Ground state of a quantum graph with one independent loop and four Dirichlet ends

The wires are AB, AC, AD, BD, CE, DG, EF, FH, BO, CO, EO, FO of length 1. On each, the Hamiltonian is −d²/dx². At an end marked O, ψ = 0. At the vertices A to H, ψ is continuous and its outgoing slopes add up to zero. Bound the lowest level λ₁.

Bounds are rounded outwards (lower ones down, upper ones up), and the tabulated energies are rounded up. Gaps come from the printed bounds.

The total length is 12, and cutting DG or FH would isolate a part from O, so rearrangement onto an interval with one free end gives λ₁ ≥ π²/576 ≥ 0.0171.

The torsion function w solves −w″ = 1. Its vertex values, named after the vertices, obey Σ(own − neighbour's)/ℓ = Σℓ/2, summed over a vertex's wires, of lengths ℓ:

6A − 2B − 2C − 2D = 3
−2A + 6B − 2D = 3
−2A + 6C − 2E = 3
−2A − 2B + 6D − 2G = 3
−2C + 6E − 2F = 3
−2E + 6F − 2H = 3
−2D + 2G = 1
−2F + 2H = 1

So (A, B, C, D, E, F, G, H) = (645, 545, 400, 753, 318, 317, 832, 396)/158.

wire | ℓ | w, with x from the first end | maximum | ∫w | ∫w²
AB | 1 | 645/158 − 21x/158 − x²/2 | 4.082 at A | 3.8492 | 14.851
AC | 1 | 645/158 − 83x/79 − x²/2 | 4.082 at A | 3.3903 | 11.696
AD | 1 | 645/158 + 187x/158 − x²/2 | 4.766 at D | 4.5074 | 20.357
BD | 1 | 545/158 + 287x/158 − x²/2 | 4.766 at D | 4.1909 | 17.710
CE | 1 | 200/79 − 3x/158 − x²/2 | 2.532 at C | 2.3555 | 5.572
DG | 1 | 753/158 + x − x²/2 | 5.2658 at G | 5.0992 | 26.024
EF | 1 | 159/79 + 39x/79 − x²/2 | 2.135 at x = 39/79 | 2.0928 | 4.381
FH | 1 | 317/158 + x − x²/2 | 2.506 at H | 2.3397 | 5.496
BO | 1 | 545/158 − 233x/79 − x²/2 | 3.449 at B | 1.8080 | 4.262
CO | 1 | 200/79 − 321x/158 − x²/2 | 2.532 at C | 1.3492 | 2.356
EO | 1 | 159/79 − 239x/158 − x²/2 | 2.013 at E | 1.0897 | 1.526
FO | 1 | 317/158 − 119x/79 − x²/2 | 2.006 at F | 1.0865 | 1.517

For a positive function, the least value of −w″/w is a lower bound (Barta), so λ₁ ≥ 1/max w ≥ 0.1899. As a trial state, w gives λ₁ ≤ ∫w/∫w² ≈ 33.158/115.75, at most 0.2865.

Grounding one more vertex (ψ = 0 there) gives a lowest level of at most λ₂. The new torsion function peaks at 57/26 for A, 51/22 for B, 4 for C, 2.292 for D, 92/19 for E, 250/49 for F, 2.453 for G and 83/16 for H. With A grounded it has B = 1, C = 25/26, D = 3/2, E = 18/13, F = 22/13, G = 2, H = 57/26 and peaks at H, so Barta gives λ₂ ≥ 0.456.

The energy of w is 33.158/115.75 ≈ 0.2865, and its variance is 12/115.75 − 0.2865² ≈ 0.0216. Temple's bound is 0.2865 − 0.0216/(0.456 − 0.2865), so λ₁ ≥ 0.1590, no better than Barta's 0.1899. Each further step solves −v″ = w and replaces w by v. The table gives its energy and variance, and Temple's bound both with λ₂ ≥ 0.456 and with λ₂ ≥ 0.653, which an exact count of levels proves.

step | upper | variance | lower, with 0.456 | with 0.653 | smaller gap/upper | time so far
1 | 0.2865 | 0.0216 | 0.1590 | 0.2275 | 21% | <1 ms
2 | 0.2654 | 0.00153 | 0.2573 | 0.2614 | 1.5% | 3 ms
3 | 0.26219 | 0.000237 | 0.26096 | 0.26158 | 0.23% | 5 ms
4 | 0.261685 | 3.77×10⁻⁵ | 0.261490 | 0.261588 | 0.037% | 6 ms